Two-dimensional BeB⁸⁺ at a bond length of 0.4, odd in x: a short moment bootstrap, with its complete proof

An electron moves in the xz plane around two fixed nuclei on the z axis: A, of charge 5, at z = −0.2, and B, of charge 4, at z = 0.2. The boron nucleus is A, not B. The electron's distances are a from A and b from B. E is the lowest level that is odd in x. In atomic units, without the constant Coulomb energy between A and B,
  H = −∇²/2 + V, with V = −5/a − 4/b.
A large variational calculation gives E ≈ −13.81694 (computed), and the continuum for this symmetry starts at 0. The task is to bound E from below without a basis set, by a proof that can be checked by hand.

Use the elliptic coordinates λ = 5(a + b)/2 and μ = 5(a − b)/2, and let p = λ² − μ², so that λ ≥ 1, −1 ≤ μ ≤ 1 and V = 5μ/p − 45λ/p. The lowest state is unique and has no nodes beyond those that its symmetry forces, so it is χ times a function of λ and μ, where χ = x. As ∇²χ = 0, ∇²(χf) = χΔf, where Δf = ∇²f + 2∇χ·∇f/χ. Then
  |∇λ|² = 25(λ² − 1)/p, |∇μ|² = 25(1 − μ²)/p, ∇λ·∇μ = 0, Δλ = 75λ/p, Δμ = −75μ/p.

Let ψ be the lowest state, ⟨X⟩ the mean of X with weight |ψ|², and g = ∇ ln(ψ/χ). For any function f, ⟨f(H − E)⟩ = 0, which after integrating by parts reads
  ⟨f|g|²/2 + f(V − E) − Δf/4⟩ = 0.
For any vector field Y, integrating by parts gives
  ⟨Y·g + div Y/2⟩ = 0,
where div includes the weight |χ|², so that div(h∇v) = ∇h·∇v + hΔv. Here Y and ∇f must stay bounded near the charges, have no jumps, and grow at most like a power, so that no boundary term is left. The bootstrap keeps a few of these identities, forgets that they come from a wave function, and allows any probability distribution of the configuration and of g that satisfies them. The bound is the lowest energy of any allowed distribution. An identity that this distribution already satisfies can't improve it alone. One that it violates may not either, if other distributions tie with it. To prove a bound, add the identities with multipliers, so that f and Y become sums. Completing the square in g gives
  ⟨f(V − E) − Δf/4 + div Y/2 − |Y|²/(2f)⟩ ≤ 0, provided that f ≥ 0.
So if the function in these brackets is nowhere negative with E₀ in place of E, then (E − E₀)⟨f⟩ ≥ 0, and E ≥ E₀. “Proved” means that this was verified rigorously for all configurations by Bernstein subdivision. Proved bounds are rounded outwards. Limits are for ε → 0⁺, and a vanishing probability can still add to a mean that is large there. The distributions are rounded, so they meet even the kept identities only to within about 3% of their terms.

Each round scans a list of 18 simple identities for single additions, taking each f with its matching Y. It also looks for groups, by adding all the identities up to some degree and, if they gain, dropping the least useful in turn. It sets aside additions that gain too little, are numerically doubtful, or would bring more than 6 new identities or 9 in all. Of the rest it keeps the one with the largest estimate of ln(old gap/new gap)/(n + 1), even if another has a better bound. Here n is the number of identities added, and the gap is to the computed E. Any other additions shown are picked afterwards, and only if their bounds are worse and don't nearly tie. The tests on the distributions also come afterwards, and play no part in the choice.

Start with (1) and (2):
  (1) f = 1: ⟨|g|²⟩/2 + 5⟨μ/p⟩ − 45⟨λ/p⟩ − E = 0.
  (2) Y = ∇λ: ⟨∇λ·g⟩ + 75⟨λ/p⟩/2 = 0.
With f = 1 and Y = 1.334∇λ, E ≥ −22.3 is proved.
The allowed distribution with the lowest energy is about this one (computed), which no wave function has:
  probability 1 at λ = 1/ε + 1, μ = 0 (far away, in the midplane), with g = −1.33∇λ
  probability 1.8ε at λ = 1, μ = ε − 1 (at A), with g = −1.33∇λ

Round 1. Some of the candidate identities, tested on this distribution with E = −22.3:
  (3) Y = ∇μ: ⟨∇μ·g⟩ − 75⟨μ/p⟩/2 = 0.
    Here the left side is 0 + 33.8 ≈ 33.8.
  (4) Y = μ∇μ: ⟨μ∇μ·g⟩ + 25⟨1/p⟩/2 − 50⟨μ²/p⟩ = 0.
    Here the left side is 0 + 11.3 − 45.0 ≈ −33.7.
  (5) Y = μ∇λ: ⟨μ∇λ·g⟩ + 75⟨λμ/p⟩/2 = 0.
    Here the left side is 0 − 33.8 ≈ −33.8.
  (6) Y = λμ∇μ: ⟨λμ∇μ·g⟩ + 25⟨λ/p⟩/2 − 50⟨λμ²/p⟩ = 0.
    Here the left side is 0 + 11.3 − 45.0 ≈ −33.7.
  (7) Y = μ²∇λ: ⟨μ²∇λ·g⟩ + 75⟨λμ²/p⟩/2 = 0.
    Here the left side is 0 + 33.8 ≈ 33.8.
Adding identities to those kept so far would give (computed):
  (3) and (4): E ≥ −14.1
  (5): no gain (meaning under about 1% of what is left to gain)
  (6): E ≥ −15.3
  (7): no gain
  (4): E ≥ −14.8
  (3): E ≥ −18.0
Keep (3) and (4). The optimum is near f = 1 and Y = 0.985∇λ + (0.152 − 0.289μ)∇μ.
The search goes on, and adds identities in three more rounds. A short proof is then sought for each round in turn, from the last back, and this is the latest round that gives one. The best bound proved along the way, by Bernstein subdivision, is E ≥ −13.861, with f = 1 + 0.006λ² + 0.046μ² and Y = (0.9 + 0.056λ + 0.04μ²)∇λ + (0.152 − 0.2422μ − 0.011μ²)∇μ.

For a short proof, settle for E₀ = −14.17. Try larger and larger scales for the multipliers, rounding them to whole numbers one at a time and optimizing the rest again. The shortest proof found has f = 100 and Y = 98∇λ + (15 − 29μ)∇μ. Then
  Δf = 0
  div Y = −25(29 − 294λ + 45μ − 116μ²)/p
  |Y|² = 240100(λ² − 1)/p + 25(1 − μ²)(15 − 29μ)²/p
  U = f(V − E₀) − Δf/4 + div Y/2 = 0.5(2834p − 25(29 + 66λ + 5μ − 116μ²))/p
No term of f is negative, so it remains to show that 2fU ≥ |Y|². Multiply by D = λ² − μ², which is positive:
  2DU = −725 − 1650λ − 125μ + 2834λ² + 66μ²
  D|Y|² = −234475 − 21750μ + 240100λ² + 15400μ² + 21750μ³ − 21025μ⁴
  N = D(2fU − |Y|²) = 161975 − 165000λ + 9250μ + 43300λ² − 8800μ² − 21750μ³ + 21025μ⁴
N/(Df²) is lowest near λ = 1.9, μ = −0.4, so try simple squares, including some that are small there, along with factors that can't be negative in any configuration, and choose among them by linear programming:
  N = 440(17 − 9λ)² + 725(1 − μ)²(2 + 5μ)² + 7590(2 − λ)² + 825(1 − μ²) + 550(1 + μ) + 180 + 70λ² + 2900μ⁴
In the final forms, every term is a product of squares and of factors that are nonnegative in the allowed ranges, so N ≥ 0 everywhere, and E ≥ −14.17.